Ground state of 12 particles with the Yukawa repulsion exp(−r)/r on a prolate spheroid

12 identical classical particles lie on the spheroid ρ² + (z/3)² = 1 (ρ is the distance from the z axis). Each of the 66 pairs adds v = exp(−r)/r, with r the straight-line distance. Enclose the lowest energy E₀ over all configurations.

Bounds, including the cost of any other n, are rounded outwards (lower ones down, upper ones up). Gaps come from the printed bounds.

The tangent in r² at r = 4.43 gives v ≥ 0.0099914 − 0.00037208r² (rounded outwards). All points lie in a ball of squared radius 9, so Σ_pairs r² ≤ 1296, and E₀ ≥ 0.17. A regular 12-gon at ρ = 1 has the distances 0.518, 1, 1.414, 1.732, 1.932, 2. Unrounded, they give v = 1.15, 0.368, 0.172, 0.102, 0.0750, 0.0677, so E₀ ≤ 22.9.

The best of 600 numerical descents (point group D2h), with its particles grouped by place on the meridian, and with distances and energies from the unrounded positions:
particles | ρ | z | azimuths φ (°) | nearest r | Σv within
1 | 0 | 3 | – | 1.336 | 0
2 | 0.771 | 1.91 | 0 180 | 1.336 | 0.13864
2 | 0.951 | 0.926 | 90 270 | 1.571 | 0.07844
2 | 1 | 0 | 0 180 | 1.662 | 0.06767
2 | 0.951 | −0.926 | 90 270 | 1.571 | 0.07844
2 | 0.771 | −1.91 | 0 180 | 1.336 | 0.13864
1 | 0 | −3 | – | 1.336 | 0
Pairs between rows add 3.79330. The total, verified and rounded up, gives E₀ ≤ 4.2952.

Let K(x, x′) = Σ_m K_m(s, s′) cos m(φ − φ′), s being the place on the meridian. If each K_m is a positive semidefinite form in a few functions of s, then Σ_ij K, with i = j included, is a sum of squares. Subtracting it and sharing the one-body terms among the pairs gives E₀ ≥ 66 min [v − 2K(x, x′) + W(x) + W(x′)] with W = −K(x, x)/11. With functions adapted to the trial configuration above, a semidefinite program picks K at sampled positions, and the minimum is then bounded rigorously on small cells that cover all positions. Its dual, the relaxed optimum, is a pair distribution that no configuration need have. The table gives its (uncertified) particle count and mean z in zones cut midway between the rows above. Gaps are relative to 12a|v′(a)| = 4.76, with a = 1.45 the median nearest distance.
functions for m = 0, 1, … | relaxed optimum | lower bound | gap | seconds
5 2 | 1.33 at 2.92, 2.07 at 2.01, 0.51 at 0.89, 4.16 at ≈0, 0.52 at −0.87, 2.07 at −2, 1.34 at −2.92 | 3.318 | 21% | 4.7
7 3 1 | 1.45 at 2.86, 0.89 at 1.93, 3.02 at 0.98, 1.14 at 0.05, 3.11 at −0.95, 0.92 at −1.92, 1.47 at −2.86 | 3.861 | 9.1% | 4.6
9 6 4 1 | 1.07 at 2.99, 2.53 at 1.74, 0.95 at 0.89, 2.94 at −0.01, 0.9 at −0.9, 2.54 at −1.74, 1.07 at −2.99 | 4.2532 | 0.88% | 6.7
12 9 8 5 3 | 0.98 at 3, 2.24 at 1.85, 1.6 at 0.93, 2.36 at ≈0, 1.6 at −0.92, 2.24 at −1.85, 0.98 at −3 | 4.2832 | 0.25% | 9.7
13 12 12 10 8 6 3 | 1 at 3, 2.06 at 1.89, 1.9 at 0.93, 2.08 at ≈0, 1.9 at −0.93, 2.06 at −1.88, 1 at −3 | 4.2886 | 0.14% | 18

Most of the best kernel's gap of 0.0066 is lost in passing from sampled positions to whole cells.

The number n of particles with |z| < 3 cos(3π/16) ≈ 2.494 is 10 in the trial and 10 in the best kernel's relaxed optimum. Once n is fixed, pairs with two, one or no particles there can have separate minima. For n = 10 a new kernel gives 45 × 0.0650266 + 20 × 0.0649957 + 1 × 0.0633179 ≥ 4.2894. One more kernel is made for n = 0 to 9 together and one for n = 11 to 12 together (55 s in all), and each n takes the best bound from any kernel, the earlier ones included:
n | E, at least
0 to 7 | 4.4987
8 | 4.4133
9 | 4.3359
10 | 4.2894
11 | 4.3788
12 | 4.4361
Every ground state thus has n = 10, and any other n costs at least 0.04 more. In all, 4.2894 ≤ E₀ ≤ 4.2952, a gap of 0.12% against the tangent's 87%.